Relaxation rate of a birth–death process with saturable gain

A count n = 0, 1, 2, … rises by one at rate b(n) = n + 12(n + 1)/(n + 3) (division + saturable gain) and falls by one at rate d(n) = 0.2n(n + 6) (recombination with an excess partner). Bound the generator's gap Δ, with no cut-off on n.

Bounds are rounded outwards (lower ones down, upper ones up), and the constant B in Hardy's inequality is rounded up. Percentages come from the printed bounds.

For any observable f, the differences f(n+1) − f(n) decay under a tridiagonal matrix whose row n is −d(n), a(n) = b(n) + d(n+1), −b(n+1). Constants drop out, so its lowest level is Δ. A positive trial vector with successive ratios v(n) gives Chen's Barta-type bound Δ ≥ inf κ(n), κ = a(n) − d(n)/v(n−1) − b(n+1)v(n).
With v = 1, κ = (2n³ + 16n² + 38n − 96)/[5(n + 3)(n + 4)], and runs −1.6, −0.4, 0.4, 36/35, 11/7, 31/15, …. Its least value is at n = 0, and gives no bound.

From π(n+1)/π(n) = b(n)/d(n+1), the equilibrium π runs 0.0094, 0.027, 0.058, 0.10, 0.137, 0.156, 0.152, 0.128, 0.095, 0.063, 0.037, 0.020, 0.0099, 0.0045, …, with median 6. Hardy's inequality gives Δ ≥ 1/(4B), where B is the largest product of a tail's probability and the resistance Σ1/(πb) between it and the median. From the unrounded π, the largest on each side are 0.194 × 1.95 for n ≤ 3 and 0.232 × 0.899 for n ≥ 8. So Δ ≥ 1/(4 × 0.379) ≥ 0.659.

To force κ ≥ x, take p(n) = b(n+1)v(n) from the pivots p(n) = a(n) − x − b(n)d(n)/p(n−1):
n | b | d | a | p at x = 1.85, rounded down | at 1.87, up
0 | 4 | 0 | 5.4 | 3.55 | 3.53
1 | 7 | 1.4 | 10.2 | 5.589 | 5.554
2 | 9.2 | 3.2 | 14.6 | 7.482 | 7.43
3 | 11 | 5.4 | 19 | 9.21 | 9.136
4 | 88/7 | 8 | 165/7 | 10.8 | 10.7
5 | 14 | 11 | 28.4 | 12.29 | 12.14
6 | 46/3 | 14.4 | 503/15 | 13.71 | 13.48
7 | 16.6 | 18.2 | 39 | 15.11 | 14.72
8 | 196/11 | 22.4 | 493/11 | 16.55 | 15.84
9 | 19 | 27 | 51 | 18.15 | 16.75
10 | 262/13 | 32 | 3741/65 | 20.17 | 17.19
11 | 149/7 | 37.4 | 2257/35 | 23.16 | 16.31
12 | 22.4 | 43.2 | 71.8 | – | 10.6
13 | 23.5 | 49.4 | 79.5 | – | −31.88
As p(11) ≥ b(12), continue with v = 1. Then κ(12 + j) − 1.85 ≥ (8j³ + 315j² + 3997j + 15600)/[20(j + 15)(j + 16)] ≥ 0, so Δ ≥ 1.85. The pivot −31.88 shows that a finite block has a level at or below 1.87, so Δ ≤ 1.87.

The same two tests, with x optimized:
pivots kept | tail v | Δ ≥ | Δ ≤ | width over the best upper bound | seconds
3 | 1 | 0.0568 | 3.19 | 168% | 0.09
6 | 1 | 1.29 | 2.36 | 57% | 0.09
9 | 1 | 1.771 | 2.01 | 13% | 0.08
11 | 1 | 1.843 | 1.908 | 3.5% | 0.1
14 | 1 | 1.8601 | 1.8657 | 0.30% | 0.1
17 | 1 | 1.86110 | 1.86136 | 0.014% | 0.1
20 | 1 | 1.86114 | 1.86115 | <0.001% | 0.1

So 1.86114 ≤ Δ ≤ 1.86115, a width of under 0.001% of the upper bound. Hardy reaches 35% of that bound. The test function n has ⟨b⟩/Var n ≈ 14.7/6.43, about 1.23 times that bound (uncertified).